Weighted Anderson clusters for the spin-1 Heisenberg bond-alternating chain with biquadratic exchange

Each cell n ∈ ℤ has spins aₙ and bₙ of length 1 (ħ = 1), and

H = Σₙ [aₙ·bₙ + 1.5 bₙ·aₙ₊₁ − (aₙ·bₙ)² − 1.5 (bₙ·aₙ₊₁)²].

Bound the ground-state energy per cell, e, by sharing each coupling among its copies in a finite cluster, equally and then optimally.

Gaps come from the printed, rounded bounds.

If the translates of K add up to H, then e is at least K's lowest level. All bounds are verified and rounded outwards. On the consecutive sites a₁, b₁, a₂, equal shares give

K = a₁·b₁ + (3/2) b₁·a₂ − (a₁·b₁)² − (3/2) (b₁·a₂)².

For total spin 1, with a₁ + b₁ of length 0, 1 or 2, the matrix is [[−8, 3√3/2, −√5/2], [3√3/2, −23/4, 3√15/4], [−√5/2, 3√15/4, −25/4]]. The sectors of K begin at −5 for total spin 0 (1 multiplet), −11.1483 for 1 (3), −(5 + √7)/2 ≈ −3.823 for 2 (2) and 0 for 3 (1). The lowest is a root of 2λ³ + 40λ² + 231λ + 375. So e ≥ −11.149.

On the consecutive sites a₁, b₁, a₂, b₂, a₃ (written a₁…a₃), equal shares give

K = (1/2) (a₁·b₁ + a₂·b₂) + (3/4) (b₁·a₂ + b₂·a₃) − (1/2) [(a₁·b₁)² + (a₂·b₂)²] − (3/4) [(b₁·a₂)² + (b₂·a₃)²].

The lowest sectors of K begin at −8.569 for total spin 0 (6 multiplets), −10.9573 for 1 (15), −8.084 for 2 (15) and −6.342 for 3 (10). So e ≥ −10.958.

The lowest multiplet has ⟨a₁·b₁⟩ = −1.04 and ⟨a₂·b₂⟩ = −0.53; ⟨b₁·a₂⟩ = −1.68 and ⟨b₂·a₃⟩ = −1.92; ⟨(a₁·b₁)²⟩ = 2.39 and ⟨(a₂·b₂)²⟩ = 1.79; ⟨(b₁·a₂)²⟩ = 3.36 and ⟨(b₂·a₃)²⟩ = 3.82. To first order, moving part of a positive coupling to a copy with a higher mean, or of a negative coupling to a copy with a lower mean, raises the level. Optimizing and rounding gives

K = 0.4 a₁·b₁ + 0.6 a₂·b₂ + 1.3 b₁·a₂ + 0.2 b₂·a₃ − 0.4 (a₁·b₁)² − 0.6 (a₂·b₂)² − 1.1 (b₁·a₂)² − 0.4 (b₂·a₃)².

The lowest sectors of K begin at −9.591 for total spin 0, −10.788 for 1, −9.386 for 2 and −8.798 for 3. So e ≥ −10.788. This cluster's −10.787 in the table below uses the shares before rounding.

Matrix-product states of bond dimension χ give e ≤ −9.264 (χ = 2), −10.608 (χ = 4), −10.670 (χ = 8) and −10.6875 (χ = 16 to 48). For 9 of the 14 clusters tried, picked by their results, the table has the lower bound with equal shares, that level's total spin, and the bound with optimized shares. A gap is the distance to −10.6875 as a fraction of that bound's depth below the infinite-temperature energy of −10/3.

cluster | spins | states | equal shares | total spin | gap | optimized | gap | time
a₁b₁a₂ | 3 | 27 | −11.149 | 1 | 6.3% | −11.149 | 6.3% | 0.01 s
a₁…b₂ | 4 | 81 | −11.149 | 0 | 6.3% | −11.149 | 6.3% | 0.02 s
a₁…a₃ | 5 | 243 | −10.958 | 1 | 3.7% | −10.787 | 1.4% | 0.07 s
a₁…b₃ | 6 | 729 | −10.863 | 0 | 2.4% | −10.787 | 1.4% | 0.2 s
a₁…a₄ | 7 | 2187 | −10.873 | 1 | 2.5% | −10.714 | 0.36% | 0.3 s
b₁…b₄ | 7 | 2187 | −10.873 | 1 | 2.5% | −10.714 | 0.36% | 0.3 s
a₁…b₄ | 8 | 6561 | −10.792 | 0 | 1.4% | −10.714 | 0.36% | 1 s
b₁…a₅ | 8 | 6561 | −10.845 | 0 | 2.1% | −10.714 | 0.36% | 2 s
a₁…a₅ | 9 | 19683 | −10.827 | 1 | 1.9% | −10.6958 | 0.11% | 3 s

So −10.6958 ≤ e ≤ −10.6875. The lower bound comes from the row a₁…a₅, by a separate certificate that is not printed. Optimized, a₁…a₃ already beats the −10.792 of eight spins with equal shares. On b₁…b₄ optimizing gains 0.159. With the rest kept equal, reweighting aₙ·bₙ alone recovers 50% of the unrounded gain; bₙ·aₙ₊₁ alone, 63%; (aₙ·bₙ)² alone, 50%; (bₙ·aₙ₊₁)² alone, 69% (separate gains need not add up).

On a₁…a₅, the rounded shares below, listed from left to right, prove e ≥ −10.6959. This cluster's −10.6958 in the table above uses the shares before rounding. At the optimum, some state of the lowest level gives all copies of a term one mean. The means are uncertified.

term | copies' means at equal shares | new shares | common mean at the optimum | trial state
aₙ·bₙ | −1.06, −0.57, −0.47, −0.43 | 0.13, 0.35, 0.37, 0.15 | −0.474 | −0.445
bₙ·aₙ₊₁ | −1.66, −1.86, −1.90, −1.95 | 0.4, 0.69, 0.42, −0.01 | −1.896 | −1.906
(aₙ·bₙ)² | 2.42, 1.83, 1.73, 1.69 | −0.13, −0.36, −0.37, −0.14 | 1.731 | 1.706
(bₙ·aₙ₊₁)² | 3.33, 3.70, 3.78, 3.89 | −0.39, −0.65, −0.43, −0.03 | 3.764 | 3.785

Periodic rings have the uncertified energies per cell −10.7865 for 3 cells (below [−10.6958, −10.6875]), −10.7137 for 4 (below) and −10.6954 for 5 (inside).

With coupling J on (bₙ·aₙ₊₁)², the cluster a₁…a₃ has these rounded best shares. The upper bounds use χ ≤ 16.

J | equal-share bound | shares of aₙ·bₙ | bₙ·aₙ₊₁ | (aₙ·bₙ)² | (bₙ·aₙ₊₁)² | e ≥ | e ≤
−0.375 | −7.464 | 0.25, 0.75 | 1, 0.5 | −0.25, −0.75 | −0.25, −0.125 | −7.314 | −7.108
−0.75 | −8.470 | 0.25, 0.75 | 1, 0.5 | −0.5, −0.5 | −0.5, −0.25 | −8.286 | −7.996
−2.25 | −13.748 | 0.5, 0.5 | 1.5, 0 | −0.5, −0.5 | −1.75, −0.5 | −13.625 | −13.577
−3 | −16.642 | 0.5, 0.5 | 1.5, 0 | −0.5, −0.5 | −2.5, −0.5 | −16.546 | −16.519